A sum of squares for a Heisenberg magnet on a graph of six sites and twelve bonds

Site i has spin sᵢ and spin vector Sᵢ (ħ = 1). Enclose the lowest eigenvalue E₀ of
  (a) H = S₁·S₂ + S₁·S₃ + S₁·S₄ + S₁·S₅ + S₂·S₅ + S₂·S₆ + S₃·S₄ + S₃·S₅ + S₃·S₆ + S₄·S₅ + S₄·S₆ + S₅·S₆, with all spins 1/2
  (b) H = 5S₁·S₂ + 4S₁·S₃ + 4S₁·S₄ + 3S₁·S₅ + 3S₂·S₅ + 5S₂·S₆ + 4S₃·S₄ + 5S₃·S₅ + 4S₃·S₆ + 5S₄·S₅ + 4S₄·S₆ + 3S₅·S₆, with all spins 1/2

Bounds are rounded outwards (lower ones down, upper ones up). Percentages come from the rounded numbers as printed.

(a) The aim is to write the energy as a constant plus squares A†A, whose means cannot be negative. Write [i j] for 4Sᵢ·Sⱼ. For spins ½, [i j]² = 3 − 2[i j] and [i j][j k] + [j k][i j] = 2[i k]. H is unchanged by the site permutations (1 6) and (3 4). Average the ground state over the group that these generate, and write ≃ between operators that then have equal means. Let K = 4H ≃ 2[1 2] + 4[1 3] + 2[1 5] + [2 5] + [3 4] + 2[3 5], and take
  A₁ = 2 − [2 3] − [2 4]
    A₁² = 10 − 6[2 3] − 6[2 4] + 2[3 4] ≃ 10 − 12[2 3] + 2[3 4]
  A₂ = 11 + 3[2 6] + 3[3 6] + 3[4 6] + 4[5 6]
    A₂² = 250 + 48[2 6] + 48[3 6] + 48[4 6] + 56[5 6] + 18[2 3] + 18[2 4] + 24[2 5] + 18[3 4] + 24[3 5] + 24[4 5] ≃ 250 + 48[1 2] + 96[1 3] + 56[1 5] + 36[2 3] + 24[2 5] + 18[3 4] + 48[3 5]
Let W = 3A₁² + A₂², and compare it with the energy term by term:
operator | coefficient in W | in 24K
[1 2] | 48 | 48
[1 3] | 96 | 96
[1 5] | 56 | 48
[2 5] | 24 | 24
[3 4] | 3·2 + 18 = 24 | 24
[3 5] | 48 | 48
[2 3] | 3·(−12) + 36 = 0 | 0
1 | 3·10 + 250 = 280 | 0
So 24K ≃ W − 280 − 8[1 5]. As ⟨W⟩ ≥ 0 and each bracket is −3 or 1, 4E₀ ≥ (−280 − 8)/24 = −12.

For an upper bound, take the state with
  S₂ + S₃ + S₄ (spin 3/2) and S₁ + S₅ + S₆ (spin 3/2) coupled to spin 0, with scalar product −15/4
In a group of sites at its largest spin p, Sᵢ acts as sᵢ/p times the group's spin, and an inner bond gives sᵢsⱼ. This gives ⟨H⟩ = −5/12 − 5/12 − 5/12 + 1/4 − 5/12 − 5/12 + 1/4 − 5/12 − 5/12 − 5/12 − 5/12 + 1/4 = −3. The bounds meet, so E₀ = −3.

(b) Average as before. Let K = 4H ≃ 10[1 2] + 16[1 3] + 6[1 5] + 3[2 5] + 4[3 4] + 10[3 5], and take
  A₁ = 10 + 2[1 2] − 3[2 3] + 2[2 6]
    A₁² = 151 + 32[1 2] − 78[2 3] + 32[2 6] − 12[1 3] + 8[1 6] − 12[3 6] ≃ 151 + 64[1 2] − 78[2 3] − 24[1 3] + 8[1 6]
  A₂ = 7 + 3[1 2] + 5[2 3] + 5[2 4] + 4[2 5] + 4[2 6]
    A₂² = 322 + 24[1 2] + 20[2 3] + 20[2 4] + 24[2 5] + 24[2 6] + 30[1 3] + 30[1 4] + 24[1 5] + 24[1 6] + 50[3 4] + 40[3 5] + 40[3 6] + 40[4 5] + 40[4 6] + 32[5 6] ≃ 322 + 48[1 2] + 40[2 3] + 24[2 5] + 140[1 3] + 56[1 5] + 24[1 6] + 50[3 4] + 80[3 5]
Let W = A₁² + 2A₂²:
operator | in W | in 16K
[1 2] | 64 + 2·48 = 160 | 160
[1 3] | −24 + 2·140 = 256 | 256
[1 5] | 2·56 = 112 | 96
[2 5] | 2·24 = 48 | 48
[3 4] | 2·50 = 100 | 64
[3 5] | 2·80 = 160 | 160
[2 3] | −78 + 2·40 = 2 | 0
[1 6] | 8 + 2·24 = 56 | 0
1 | 151 + 2·322 = 795 | 0
So 16K ≃ W − 795 − 16[1 5] − 36[3 4] − 2[2 3] − 56[1 6]. Thus 4E₀ ≥ (−795 − 16 − 36 − 2 − 56)/16 = −905/16 = −56.5625.

For an upper bound, take 3a + 3b + 2c, where a = (1,2)(3,5)(4,6), b = (1,3)(2,6)(4,5), c = (1,4)(2,5)(3,6) are products of singlets (↑↓ − ↓↑)/√2. Between two of them, Sᵢ·Sⱼ is −3/4 or 3/4 times the overlap if their bonds link i to j in an odd or even number of steps, and otherwise 0. So
  ⟨a|H|a⟩ = (3/4)(−5 − 5 − 4) = −21/2
  ⟨a|b⟩ = 1/4, ⟨a|H|b⟩ = (3/16)(−5 − 4 − 4 + 3 − 3 − 5 + 4 − 5 − 4 − 5 − 4 + 3) = −87/16
  ⟨a|c⟩ = 1/4, ⟨a|H|c⟩ = (3/16)(−5 − 4 − 4 + 3 − 3 − 5 + 4 − 5 − 4 − 5 − 4 + 3) = −87/16
  ⟨b|H|b⟩ = (3/4)(−4 − 5 − 5) = −21/2
  ⟨b|c⟩ = 1/4, ⟨b|H|c⟩ = (3/16)(−5 − 4 − 4 + 3 − 3 − 5 + 4 − 5 − 4 − 5 − 4 + 3) = −87/16
  ⟨c|H|c⟩ = (3/4)(−4 − 3 − 4) = −33/4
and ⟨H⟩ = [9·(−21/2) + 18·(−87/16) + 12·(−87/16) + 9·(−21/2) + 12·(−87/16) + 4·(−33/4)]/[9 + 18·(1/4) + 12·(1/4) + 9 + 12·(1/4) + 4] = −3603/260 ≤ −13.8576.

Hence −14.1407 ≤ E₀ ≤ −13.8576, a gap of 2.0% of the trial energy's depth below the spectrum's mean (at 0). Numerically (uncertified) E₀ ≈ −13.9561, so the lower bound has 65% of the slack.